Density-matrix conditions for a 2×6 ladder in the extended Hubbard model

The 12 sites have one orbital each, and the 16 bonds are 1–2–3–4–5–6, 7–8–9–10–11–12, 1–7, 2–8, 3–9, 4–10, 5–11 and 6–12. The Hamiltonian is H = −t Σ hᵢⱼ + U Σ nᵢ↑nᵢ↓ + V Σ (nᵢ − 1)(nⱼ − 1), where hᵢⱼ = Σσ (c†ᵢσ cⱼσ + h.c.) hops along a bond. Here t = 1, U = 2 and V = 0.5 on the bonds, so energies are in units of t.

We bound E₀, the lowest energy of this finite lattice model with six electrons and any spin, by minimizing ⟨H⟩ under conditions that every two-electron density matrix obeys. The dual solutions are verified in interval arithmetic.

Bounds are rounded outwards (lower ones down, upper ones up). Gaps and percentages come from the printed numbers, and those marked ≤ are rounded up.

The one-electron levels are ±2.802, ±2.247, ±1.445, ±0.802, ±0.555 and ±0.247, so six free electrons close a shell below a gap of 0.643. The best determinant found gives E₀ ≤ −10.2108 and a Lanczos vector of spin 0 over 48,400 determinants gives E₀ ≤ −10.5522, a correlation energy of 0.3414.

Averaged over spin rotations and the four permutations of the sites that preserve H, the one- and two-electron density matrices have 1428 distinct entries, which fix ⟨H⟩ and are tied by ⟨Σnᵢ⟩ = 6 and ⟨c†c(Σnᵢ − 6)⟩ = 0. Condition D asks for ⟨A†A⟩ ≥ 0 for every combination A of products cc, which gives blocks of 78 singlet and 66 triplet pairs. Alone, it lets all 15 electron pairs take the ground state of two electrons with the one-body terms divided by 5, after the products of charges are expanded. That energy is at least −1.5712 for a singlet and −1.5471 for a triplet, so E₀ ≥ 8 + 15×(−1.5712) = −15.5680. This puts 4.72 electrons in one orbital.

Q does the same for c†c†, and G for c†c less a constant, with 144 charge and 144 spin operators. T1 and T2 ask for ⟨A†A + AA†⟩ ≥ 0 with A made of ccc or of c†cc, in which three-electron terms cancel. Here their terms lie on at most two sites or on one of the 28 connected triples. Symmetry splits the blocks further.

conditions | largest block | seconds | E₀ ≥ | gap/correlation energy
DQ | 24 | 2.1 | −11.147 | 174%
DG | 36 | 6.8 | −10.6005 | 14%
DQG | 36 | 7.8 | −10.5940 | 12%
DQG + T1 | 47 | 8.0 | −10.5940 | 12%
DQG + T2 terms within a bond | 36 | 5.9 | −10.5940 | 12%
DQG + T2 terms on any two sites | 102 | 8.1 | −10.5939 | 12%
DQG + T1 + T2 | 144 | 20 | −10.5840 | 9.3%

The optima found violate the missing conditions by these lowest eigenvalues, for A with a unit vector of coefficients over distinct products of spin orbitals.

optimum | Q (singlet, triplet) | G (charge, spin) | T1 (spin ½, 3/2) | T2 (spin ½, 3/2)
D | −1.9, −1.9 | −4.3, −9.4 | −1.3, −0.71 | −4.1, −4.0
DQ | imposed | −0.25, −0.12 | −0.053, ≥ 0 | −0.18, −0.11
DG | −0.030, ≥ 0 | imposed | −0.0051, ≥ 0 | −0.0061, −0.0015
DQG | imposed | imposed | ≥ 0, ≥ 0 | −0.0019, −0.00080
DQG + T1 | imposed | imposed | imposed | −0.0019, −0.00080

Taking one block out of DQG lowers its unrounded bound by 0.222 for G's charge block, 0.108 for G's spin block, 0.099 for D's singlets, 0.033 for D's triplets and 0.006 for Q's singlets, and by under 0.001 for Q's triplets. Some of the uncertified optimal moments compare with the symmetry-averaged trial state's as follows.

moment | DQ | DQG | all five | trial state
⟨n₁⟩ | 0.446 | 0.456 | 0.456 | 0.457
⟨n₂⟩ | 0.539 | 0.532 | 0.532 | 0.532
⟨n₃⟩ | 0.515 | 0.512 | 0.512 | 0.511
⟨n₁↑n₁↓⟩ | 0.009 | 0.026 | 0.026 | 0.028
⟨n₂↑n₂↓⟩ | 0.019 | 0.042 | 0.043 | 0.045
⟨n₃↑n₃↓⟩ | 0.017 | 0.036 | 0.037 | 0.040
⟨h₁₂⟩ | 0.838 | 0.852 | 0.853 | 0.861
⟨h₁₇⟩ | 0.858 | 0.885 | 0.885 | 0.891
⟨h₂₃⟩ | 0.492 | 0.478 | 0.478 | 0.461
⟨h₂₈⟩ | 1.001 | 1.020 | 1.020 | 1.030
⟨h₃₄⟩ | 0.761 | 0.777 | 0.781 | 0.787
⟨S₁·S₂⟩ | −0.077 | −0.072 | −0.071 | −0.072
⟨S₁·S₇⟩ | −0.066 | −0.074 | −0.074 | −0.076
⟨S₂·S₃⟩ | −0.027 | −0.026 | −0.024 | −0.021
⟨S₂·S₈⟩ | −0.138 | −0.117 | −0.117 | −0.117
natural occupation 2 | 1.952 | 1.954 | 1.953 | 1.955
natural occupation 3 | 1.788 | 1.881 | 1.885 | 1.921
natural occupation 4 | 0.096 | 0.066 | 0.068 | 0.043
natural occupation 5 | 0.048 | 0.048 | 0.046 | 0.039

As the electron number N varies, the first three rungs give these lower bounds.

N | best determinant | trial spin | E₀ ≤ | DQ | DG | DQG | last gap/correlation energy
2 | −0.14050 | 0 | −0.22682 | −0.22683 | −0.22683 | −0.22683 | ≤0.02%
3 | −3.446 | 1/2 | −3.539 | −3.623 | −3.561 | −3.551 | 13%
4 | −6.3958 | 0 | −6.5718 | −6.762 | −6.5847 | −6.5812 | 5.3%
5 | −8.459 | 1/2 | −8.675 | −9.085 | −8.743 | −8.728 | 25%
6 | −10.2108 | 0 | −10.5522 | −11.147 | −10.6005 | −10.5940 | 12%
7 | −11.245 | 1/2 | −11.608 | −12.609 | −11.783 | −11.767 | 44%
8 | −11.953 | 0 | −12.408 | −13.725 | −12.612 | −12.592 | 40%